14 free fermions in a polyomino of 15 squares

· · · · A ·
· B · · C ·
· D · E F G
· H I J K ·
L M N O · ·

A to O are unit squares. Spinless fermions fill the lowest 14 levels λₙ of the continuum −∇² in their union, which has hard walls. Bound each level and the total energy. Which particle numbers close a shell?

Bounds, including those on the gaps between levels, are rounded outwards (lower ones down, upper ones up). Gaps and percentages come from the printed bounds.

With area 15, the Li–Yau bound on the sum is 2π×14²/15 ≥ 82.10. Cutting the region into rectangles, and freeing each side that isn't entirely wall, lowers every level. A rectangle's levels are π² times the sum of (half-waves/length)² along x and y:

piece | size | hard on | levels/π²
AC, BD | 1×2 | left, right, top | 1 + (1/4)² = 17/16; too high: 1 + (3/4)² = 25/16
EF | 2×1 | left | (1/4)² + 0 = 1/16; (3/4)² + 0 = 9/16; (1/4)² + 1 = 17/16; too high: (3/4)² + 1 = 25/16
G | 1×1 | right, bottom, top | (1/2)² + 1 = 5/4; too high: (3/2)² + 1 = 13/4
HIJK | 4×1 | left, right | (1/4)² + 0 = 1/16; (1/2)² + 0 = 1/4; (3/4)² + 0 = 9/16; 1 + 0 = 1; (1/4)² + 1 = 17/16; (1/2)² + 1 = 5/4; too high: (3/4)² + 1 = 25/16
L | 1×1 | left, bottom, top | (1/2)² + 1 = 5/4; too high: (3/2)² + 1 = 13/4
MNO | 3×1 | right, bottom | (1/6)² + (1/2)² = 5/18; (1/2)² + (1/2)² = 1/2; (5/6)² + (1/2)² = 17/18; too high: (7/6)² + (1/2)² = 29/18

Hard partitions raise every level:

piece | size | levels/π²
AC, BD | 1×2 | 1 + (1/2)² = 5/4; 1 + 1 = 2; too high: 1 + (3/2)² = 13/4
EFG | 3×1 | (1/3)² + 1 = 10/9; (2/3)² + 1 = 13/9; 1 + 1 = 2; too high: (4/3)² + 1 = 25/9
HIJMNO | 3×2 | (1/3)² + (1/2)² = 13/36; (2/3)² + (1/2)² = 25/36; (1/3)² + 1 = 10/9; 1 + (1/2)² = 5/4; (2/3)² + 1 = 13/9; 1 + 1 = 2; too high: (4/3)² + (1/2)² = 73/36
K, L | 1×1 | 1 + 1 = 2; too high: 1 + 2² = 5

Crouzeix–Raviart levels μₙ on triangles of diameter at most h give 1/λₙ ≤ 1/μₙ + (0.1893h)² (Liu). This proves λ₁₇ ≥ 21.1, which lets the Lehmann–Goerisch method turn 16 piecewise polynomial Ritz functions into lower bounds. Level by level, there are four lower bounds and two upper ones:

n | ≥ cut | ≥ enclosing 6×5 box | ≥ Liu | ≥ Lehmann | ≤ Ritz | ≤ partitioned
1 | 0.61 | 0.66 | 3.03 | 3.06510 | 3.06513 | 3.57
2 | 0.61 | 1.49 | 4.16 | 4.21369 | 4.21371 | 6.86
3 | 2.46 | 1.85 | 6.11 | 6.19947 | 6.19951 | 10.97
4 | 2.74 | 2.67 | 8.44 | 8.57758 | 8.57764 | 10.97
5 | 4.93 | 2.86 | 9.59 | 9.73242 | 9.73249 | 12.34
6 | 5.55 | 3.82 | 10.75 | 10.90091 | 10.90097 | 12.34
7 | 5.55 | 4.04 | 11.13 | 11.29358 | 11.29366 | 12.34
8 | 9.32 | 4.64 | 11.72 | 11.87113 | 11.87120 | 14.26
9 | 9.86 | 4.78 | 12.21 | 12.37205 | 12.37211 | 14.26
10 | 10.48 | 5.96 | 12.78 | 12.95698 | 12.95705 | 19.74
11 | 10.48 | 6.02 | 14.28 | 14.50402 | 14.50411 | 19.74
12 | 10.48 | 6.59 | 15.42 | 15.69769 | 15.69784 | 19.74
13 | 10.48 | 7.24 | 16.10 | 16.36680 | 16.36696 | 19.74
14 | 12.33 | 7.41 | 17.34 | 17.64657 | 17.64679 | 19.74

Below, bracketing sums the cut and partitioned columns, and the finer Liu row and the last row sum theirs. The other rows are separate runs. Rows with a polynomial degree use Lehmann–Goerisch and Ritz, on meshes that are plain or graded towards the re-entrant corners. Liu's totals are compared with the last upper bound.

method | size | total ≥ | total ≤ | gap/upper | time
bracketing | 7 and 6 pieces | 95 | 197 | 52% | –
Liu, h = 0.50 | 334 edges | 128.7 | – | 17% | 50 ms
Liu, h = 0.13 | 5656 edges | 153.0 | – | 1.5% | 0.7 s
degree 2 | 95 functions | no bound, as Ritz value 16 is 23.44 | 164.4 | – | 8 ms
degree 3 | 232 functions | 152.6 | 156.4 | 2.4% | 30 ms
degree 3, graded | 946 functions | 154.90 | 155.63 | 0.47% | 90 ms
degree 5, graded | 4746 functions | 155.3979 | 155.3992 | 0.00084% | 0.5 s

With λ₁₅ ≥ 19.43026, the lower bounds' mean spacing is 1.17. The widest proved gaps follow three particles (at least 2.37, or 2.0 spacings), two particles (at least 1.98, or 1.7 spacings) and 14 particles (at least 1.78, or 1.5 spacings). Even the narrowest, after six particles, is at least 0.39, so all 14 levels are simple.